Rotating before bounding: an Ising–XXZ model on a triangle

Each site has a spin ½ with Pauli matrices X, Y, Z, and a string is a product of these. Enclose the lowest eigenvalue E₀ of
  (a) H = −Z₁Z₂ − 2Z₁Z₃ − Z₂Z₃ + X₂X₃ + Y₂Y₃
  (b) H = 2Z₁Z₂ + Z₁Z₃ + 2Z₂Z₃ + 2X₁X₂ + 2Y₁Y₂
  (c) H = −3Z₁Z₂ − 3Z₁Z₃ − 3Z₂Z₃ + 2X₁X₃ + 2Y₁Y₃

Bounds, including intermediate ones, are rounded outwards (lower ones down, upper ones up). Percentages come from the rounded numbers as printed.

(a) A sum Σ aP of mutually anticommuting strings squares to Σ a², so it is at least −√(Σ a²). Splitting the terms into such groups,
  −Z₁Z₂ + X₂X₃ ≥ −√(1 + 1) = −√2
  −2Z₁Z₃ + Y₂Y₃ ≥ −√(4 + 1) = −√5
  −Z₂Z₃ ≥ −1
and E₀ ≥ −1 − √2 − √5 ≥ −4.6503.

A unitary U = exp(iθG/2) keeps the spectrum but changes this bound, so G and θ can be chosen to improve it. A string P that anticommutes with G becomes U†PU = cP + i·sPG, where c = cos θ and s = sin θ. G = Z₁Y₂X₃ with c = 0.6, s = 0.8 sends
  −Z₁Z₂ → −0.6Z₁Z₂ − 0.8X₂X₃, −2Z₁Z₃ → −1.2Z₁Z₃ + 1.6Y₂Y₃, X₂X₃ → 0.6X₂X₃ − 0.8Z₁Z₂, Y₂Y₃ → 0.6Y₂Y₃ + 0.8Z₁Z₃
and gives H′ = −1.4Z₁Z₂ − 0.2X₂X₃ − 0.4Z₁Z₃ + 2.2Y₂Y₃ − Z₂Z₃.

Grouping again,
  −1.4Z₁Z₂ + 2.2Y₂Y₃ ≥ −2.608
  −0.2X₂X₃ − 0.4Z₁Z₃ ≥ −0.448
  −Z₂Z₃ ≥ −1
so E₀ ≥ −4.056.

For an upper bound, use the original H and take the state (unnormalized, with Z = 1 on ↑):
  |↑↑↑⟩ on sites 1, 2 and 3, with ⟨Z₁Z₂⟩ = ⟨Z₁Z₃⟩ = ⟨Z₂Z₃⟩ = 1, ⟨X₂X₃⟩ = ⟨Y₂Y₃⟩ = 0
This gives ⟨H⟩ = −1 − 2 − 1 = −4.

Hence −4.056 ≤ E₀ ≤ −4, a gap of 1.4% of the trial energy's depth below the spectrum's mean (at 0). Numerically (uncertified) E₀ ≈ −4.0000, so the lower bound has all of the slack.

(b) Grouping the terms,
  2X₁X₂ + Z₁Z₃ ≥ −√(4 + 1) = −√5
  2Y₁Y₂ + 2Z₂Z₃ ≥ −√(4 + 4) = −2√2
  2Z₁Z₂ ≥ −2
and E₀ ≥ −2 − 2√2 − √5 ≥ −7.0645.

G = Y₁X₂Z₃ with c = 0.6, s = −0.8 sends
  Z₁Z₃ → 0.6Z₁Z₃ − 0.8X₁X₂, 2Z₂Z₃ → 1.2Z₂Z₃ + 1.6Y₁Y₂, 2X₁X₂ → 1.2X₁X₂ + 1.6Z₁Z₃, 2Y₁Y₂ → 1.2Y₁Y₂ − 1.6Z₂Z₃
and gives H′ = 2Z₁Z₂ + 2.2Z₁Z₃ + 0.4X₁X₂ − 0.4Z₂Z₃ + 2.8Y₁Y₂.

Grouping again,
  0.4X₁X₂ − 0.4Z₂Z₃ ≥ −0.566
  2Z₁Z₂ ≥ −2
  2.8Y₁Y₂ + 2.2Z₁Z₃ ≥ −3.561
so E₀ ≥ −6.127.

For an upper bound, use the original H and take these blocks side by side:
  3|↑↓⟩ − 4|↓↑⟩ on sites 1 and 2, with ⟨Z₁⟩ = −7/25, ⟨Z₂⟩ = 7/25, ⟨X₁X₂⟩ = ⟨Y₁Y₂⟩ = −24/25, ⟨Z₁Z₂⟩ = −1
  |↓⟩ on site 3, with ⟨Z₃⟩ = −1
A term's mean is the product of its parts' means in the blocks. This gives ⟨H⟩ = 2·(−1) + (−7/25)·(−1) + 2·(7/25)·(−1) + 2·(−24/25) + 2·(−24/25) = −6.12.

Hence −6.127 ≤ E₀ ≤ −6.12, a gap of 0.11% of the trial energy's depth below the spectrum's mean (at 0). Numerically E₀ ≈ −6.12311, so the lower bound has 56% of the slack.

(c) Grouping the terms,
  −3Z₁Z₂ + 2X₁X₃ ≥ −√(9 + 4) = −√13
  −3Z₂Z₃ + 2Y₁Y₃ ≥ −√(9 + 4) = −√13
  −3Z₁Z₃ ≥ −3
and E₀ ≥ −3 − 2√13 ≥ −10.2112.

G = Y₁Z₂X₃ with c = 0.6, s = −0.8 sends
  −3Z₁Z₂ → −1.8Z₁Z₂ + 2.4X₁X₃, −3Z₂Z₃ → −1.8Z₂Z₃ − 2.4Y₁Y₃, 2X₁X₃ → 1.2X₁X₃ + 1.6Z₁Z₂, 2Y₁Y₃ → 1.2Y₁Y₃ − 1.6Z₂Z₃
and gives H′ = −0.2Z₁Z₂ + 3.6X₁X₃ − 3Z₁Z₃ − 3.4Z₂Z₃ − 1.2Y₁Y₃.

Grouping again,
  −0.2Z₁Z₂ − 1.2Y₁Y₃ ≥ −1.217
  3.6X₁X₃ − 3.4Z₂Z₃ ≥ −4.952
  −3Z₁Z₃ ≥ −3
so E₀ ≥ −9.169.

For an upper bound, use the original H and take the state:
  |↑↑↑⟩ on sites 1, 2 and 3, with ⟨X₁X₃⟩ = ⟨Y₁Y₃⟩ = 0, ⟨Z₁Z₂⟩ = ⟨Z₁Z₃⟩ = ⟨Z₂Z₃⟩ = 1
This gives ⟨H⟩ = −3 − 3 − 3 = −9.

Hence −9.169 ≤ E₀ ≤ −9, a gap of 1.9% of the trial energy's depth below the spectrum's mean (at 0). Numerically E₀ ≈ −9.0000, so the lower bound has all of the slack.